A particle in a polyiamond of 35 triangles

·· ·· ·· ·· ·· ·· ▲A ▼B ▲C ▼D ··
·· ▲E ·· ▲F ▼G ▲H ▼I ▲J ▼K ▲L ··
▲M ▼N ▲O ▼P ▲Q ▼R ▲S ▼T ▲U ▼V ▲W
▼X ▲Y ▼Z ▲a ▼b ▲c ▼d ▲e ▼f ·· ··
·· ▼g ·· ▼h ▲i ·· ·· ·· ·· ·· ··

These equilateral triangles of side 1 are joined along their common edges. Bound the lowest eigenvalue λ₁ of the continuum −∇² with hard walls. How fast do the bounds converge?

Bounds are rounded outwards (lower ones down, upper ones up), and the tabulated levels μ are rounded down. Gaps and errors come from the printed numbers.

The area is 35√3/4, so Faber–Krahn gives λ₁ ≥ 1.198. Along the three lattice directions, chord lengths ℓ are at most (5, 5, 4) in a; (6, 4, 4) in O; (5, 4, 4) in Z. Each chord costs at least π²/ℓ², |∇ψ|² is 2/3 of the three squared derivatives' sum, and no triangle, listed or not, has a smaller Σ1/ℓ² than the first, so λ₁ ≥ (2π²/3)(1/25 + 1/25 + 1/16) ≥ 0.9376.

Crouzeix–Raviart functions are linear on each triangle and match only at edge midpoints. Their lowest level μ obeys μu = 16u − 4s, where s sums u over the other edges of an edge's two triangles. By Collatz–Wielandt, the largest s/u for any positive u on the 42 inner edges bounds μ from below:

edge | u | s | s/u ≤
AB | 19 | 46 + 21 = 67 | 3.527
AI | 46 | 19 + 72 + 74 = 165 | 3.587
BC | 21 | 19 + 17 + 39 = 75 | 3.572
CD | 17 | 21 + 39 = 60 | 3.530
CK | 39 | 21 + 17 + 65 + 37 = 140 | 3.590
EN | 19 | 22 + 45 = 67 | 3.527
FG | 28 | 48 + 52 = 100 | 3.572
FP | 48 | 28 + 64 + 80 = 172 | 3.584
GH | 52 | 28 + 72 + 88 = 188 | 3.616
HI | 72 | 46 + 52 + 88 + 74 = 260 | 3.612
HR | 88 | 52 + 72 + 96 + 98 = 318 | 3.614
IJ | 74 | 46 + 72 + 65 + 84 = 267 | 3.609
JK | 65 | 39 + 74 + 84 + 37 = 234 | 3.600
JT | 84 | 74 + 65 + 92 + 72 = 303 | 3.608
KL | 37 | 39 + 65 + 28 = 132 | 3.568
LV | 28 | 37 + 44 + 20 = 101 | 3.608
MN | 22 | 19 + 12 + 45 = 76 | 3.455
MX | 12 | 22 + 20 = 42 | 3.500
NO | 45 | 19 + 22 + 64 + 57 = 162 | 3.600
OP | 64 | 48 + 45 + 57 + 80 = 230 | 3.594
OZ | 57 | 45 + 64 + 41 + 54 = 204 | 3.579
PQ | 80 | 48 + 64 + 96 + 81 = 289 | 3.613
QR | 96 | 88 + 80 + 81 + 98 = 347 | 3.615
Qb | 81 | 80 + 96 + 62 + 53 = 291 | 3.593
RS | 98 | 88 + 96 + 92 + 78 = 354 | 3.613
ST | 92 | 84 + 98 + 78 + 72 = 332 | 3.609
Sd | 78 | 98 + 92 + 48 + 42 = 280 | 3.590
TU | 72 | 84 + 92 + 44 + 39 = 259 | 3.598
UV | 44 | 28 + 72 + 39 + 20 = 159 | 3.614
Uf | 39 | 72 + 44 + 23 = 139 | 3.565
VW | 20 | 28 + 44 = 72 | 3.600
XY | 20 | 12 + 41 + 17 = 70 | 3.500
YZ | 41 | 57 + 20 + 17 + 54 = 148 | 3.610
Yg | 17 | 20 + 41 = 61 | 3.589
Za | 54 | 57 + 41 + 62 + 35 = 195 | 3.612
ab | 62 | 81 + 54 + 35 + 53 = 223 | 3.597
ah | 35 | 54 + 62 + 10 = 126 | 3.600
bc | 53 | 81 + 62 + 48 = 191 | 3.604
cd | 48 | 78 + 53 + 42 = 173 | 3.605
de | 42 | 78 + 48 + 23 = 149 | 3.548
ef | 23 | 39 + 42 = 81 | 3.522
hi | 10 | 35 | 3.500

So μ ≥ 16 − 4×47/13 = 20/13, from GH. Liu's bound 1/λ₁ ≤ 1/μ + (0.1893h)² allows for what such functions miss on triangles of side h. With h = 1 it gives λ₁ ≥ 1.458. From above, take a continuous piecewise linear ψ with these values on the lattice with h = 1/2, where dots lie on the wall:

                             ·   ·   ·   ·   ·
                           ·   4   4   2   ·
         ·       ·   ·   ·   8  10   7   ·
       ·   ·   ·   6   9  13  15  13   7   ·
     ·   1   ·   8  13  17  19  18  13   6   ·
   ·   2   4   8  13  18  20  19  15   8   3   ·
 ·   1   4   7  11  14  16  16  14   8   ·   ·   ·
   ·   2   4   6   8   9   9   8   6   ·
     ·   1   ·   3   ·   ·   ·   ·   ·
       ·   ·   ·   1   ·
         ·       ·   ·   ·

With Σψ² = 5575 and Σψψ′ = 14811 over neighbouring pairs, λ₁ ≤ 32(16725 − 14811)/(16725 + 14811) ≤ 1.943. On finer meshes, the same two methods give:

h | edges | μ | lower | upper | gap/upper | time
1/2 | 189 | 1.7298 | 1.7034 | 1.9318 | 12% | 10 ms
1/4 | 798 | 1.78127 | 1.77419 | 1.85252 | 4.2% | 20 ms
1/8 | 3276 | 1.8006137 | 1.79880 | 1.82689 | 1.5% | 50 ms
1/16 | 13272 | 1.80796 | 1.80750 | 1.81802 | 0.58% | 0.6 s (also bounding λ₂ to λ₅)

Given λ₂ ≥ 3.1 from the last mesh, Lehmann–Goerisch with 2949 quartic functions narrows this to 1.812705 ≤ λ₁ ≤ 1.812757.

Against λ₁ ≈ 1.81273, halving h divides the lower bound's error by 2.84, 2.77 and 2.66 in turn, and the upper bound's by 2.99, 2.81 and 2.68. The widest corners are 300°, where ψ grows as r^(3/5), so the factor should tend to 2^(6/5) = 2.30 rather than 4.